16 strictly correlated electrons in a harmonic dot

In the continuous plane, 16 electrons have the angle-averaged density ρ of oscillator orbitals of unit length. By radial nodes and angular momentum, the occupations are 1 in (0, 0), 2 in (0, 1), 2 in (0, 2), 1 in (1, 0), 2 in (0, 3), 2 in (1, 1), 2 in (0, 4), 2 in (1, 2), 1 in (2, 0) and 1 in (0, 5). Pairs at distance d repel with w = 1/d. V is the least mean repulsion of any plan, a joint distribution of the 16 positions with density ρ.

Bounds on V are rounded outwards (lower ones down, upper ones up), and percentages come from the printed numbers unless stated otherwise.

A first bound uses only ∫r²ρ = 1·1 + 2·2 + 2·3 + 1·3 + 2·4 + 2·4 + 2·5 + 2·5 + 1·5 + 1·6 = 61. As Σ_{i<j} d² = 16Σ|r_i|² − |Σr_i|², the mean d² of the 120 pairs is at most (2/15)·61 ≈ 8.13, and since w is falling and convex in d², V is at least 120 times w at that d²: V ≥ 42.0.

Upper bounds. The mean number N(r) within r is 1, 2, … at r = 0.610, 0.873, 1.07, 1.25, 1.41, 1.56, 1.71, 1.85, 1.98, 2.10, 2.23, 2.36, 2.50, 2.67, 2.91. Cut ρ into 1600 thin annuli of equal weight, deal them into 100 equally likely configurations, optimize each one's angles and rotate it at random. Placing electrons at N(r) = t, 1 + t, 2 + t, … for 0 < t < 1 gives V ≤ 55.288, the zigzag t, 2 − t, 2 + t, 4 − t, 4 + t, … gives 55.220, and annealing the deal gives 55.166 (6 s).

Lower bounds. Suppose w ≥ g = u(r) + u(r′) + Σ_{l≤L} K_l(r, r′) cos lθ at all radii and mutual angles θ, where each kernel K_l is positive semidefinite. Summed over all pairs and self-pairs, its term is a sum of squared multipole moments, which average at least those of ρ (zero for l > 0). So V ≥ 15∫ρu + ½∬ρρK₀ − ½Σ∫ρK_l(r, r). A semidefinite program finds g in 20 radial splines, and interval arithmetic checks it everywhere, lowering it slightly where needed. Gaps to the best plan are relative to its repulsion:
L | unknowns | V ≥ | gap | time | g at r = r′ = 1.8
0 | 210 | 36.729 | 33% | 5 s | 0.278
1 | 420 | 47.463 | 14% | 7 s | 0.392 + 0.171 cos θ
2 | 630 | 51.726 | 6.2% | 8 s | 0.459 + 0.270 cos θ + 0.088 cos 2θ
3 | 840 | 53.646 | 2.8% | 8 s | 0.506 + 0.342 cos θ + 0.146 cos 2θ + 0.052 cos 3θ
4 | 1050 | 54.523 | 1.2% | 8 s | 0.537 + 0.391 cos θ + 0.186 cos 2θ + 0.084 cos 3θ + 0.029 cos 4θ
6 | 1470 | 55.079 | 0.16% | 9 s | 0.575 + 0.453 cos θ + 0.238 cos 2θ + 0.126 cos 3θ + 0.062 cos 4θ + 0.027 cos 5θ + 0.008 cos 6θ
8 | 1890 | 55.127 | 0.071% | 14 s | 0.585 + 0.470 cos θ + 0.253 cos 2θ + 0.139 cos 3θ + 0.073 cos 4θ + 0.036 cos 5θ + 0.015 cos 6θ + 0.005 cos 7θ + 0.001 cos 8θ
12 | 2730 | 55.128 | 0.069% | 29 s | 0.585 + 0.469 cos θ + 0.252 cos 2θ + 0.138 cos 3θ + 0.073 cos 4θ + 0.036 cos 5θ + 0.015 cos 6θ + 0.005 cos 7θ + 0.001 cos 8θ
Terms of g under 0.0005 in size are left out.

So 55.128 ≤ V ≤ 55.166. What follows is uncertified. In the best plan, multipole fluctuations account for 4% of the unrounded gap (l = 0), 5% (l = 1), 2% (l = 2), 4% (l = 3), 2% (l = 4), 5% (l = 5), 2% (l = 6) and 3% (l = 8). The rest is any other l, w − g on the plan's pairs, and discretization.

The bound's derivative approximates the Kantorovich potential v = δV/δρ; a trap −v would balance the repulsion. The last three columns are averages over the best plan, for an electron at r and for the count within r:
r | N(r) | ρ | v − v(3.3) | r² × outward force | distance to nearest neighbour | count's variance
0.26 | 0.20 | 0.90 | 4.95 | 0.03 | 1.1 | 0.2
0.47 | 0.61 | 0.83 | 4.85 | 0.14 | 1.2 | 0.2
0.93 | 2.27 | 0.82 | 4.43 | 1.06 | 1.2 | 0.6
1.2 | 3.73 | 0.78 | 4.06 | 2.15 | 1.1 | 0.5
1.5 | 5.60 | 0.69 | 3.56 | 4.12 | 1.2 | 0.2
1.7 | 6.94 | 0.65 | 3.17 | 5.92 | 1.2 | 0.5
2 | 9.18 | 0.63 | 2.52 | 9.04 | 1.2 | 0.8
2.2 | 10.77 | 0.58 | 2.07 | 10.87 | 1.3 | 0.8
2.4 | 12.31 | 0.48 | 1.63 | 12.50 | 1.3 | 0.7
2.6 | 13.62 | 0.36 | 1.21 | 13.76 | 1.4 | 0.5
3.1 | 15.49 | 0.097 | 0.303 | 15.34 | 1.6 | 0.3
3.3 | 15.77 | 0.047 | 0 | 15.60 | 1.7 | 0.2

How closely the rounded series for g follow w at r = r′ = 1.8 (rounded and not yet lowered, they can slightly exceed it):
θ | w | L = 1 | L = 2 | L = 4 | L = 12
15° | 2.128 | 0.557 | 0.796 | 1.150 | 1.398
30° | 1.073 | 0.540 | 0.737 | 0.954 | 1.030
45° | 0.726 | 0.513 | 0.650 | 0.725 | 0.725
60° | 0.556 | 0.478 | 0.550 | 0.541 | 0.554
75° | 0.456 | 0.436 | 0.453 | 0.432 | 0.457
90° | 0.393 | 0.392 | 0.371 | 0.380 | 0.392
105° | 0.350 | 0.348 | 0.313 | 0.349 | 0.349
120° | 0.321 | 0.307 | 0.280 | 0.318 | 0.320
150° | 0.288 | 0.244 | 0.269 | 0.277 | 0.288
180° | 0.278 | 0.221 | 0.277 | 0.277 | 0.278

Each program's dual is a relaxed pair distribution. In any plan 16 + 2⟨Σ_{i<j} cos lθ⟩ is a mean square, but these distributions need to keep it nonnegative only for l ≤ L:
l | L = 1 | L = 2 | L = 4 | L = 12 | plan
1 | 0.2 | 0.1 | 0.3 | 0.2 | 0.2
2 | −217 | 1.2 | 0.7 | 1.3 | 1.6
3 | 60 | −207 | 0.7 | 0.8 | 0.5
4 | 235 | 71 | 7 | 1.4 | 2.2
5 | −53 | 39 | −155 | 13 | 12
6 | −181 | 207 | 89 | 8 | 5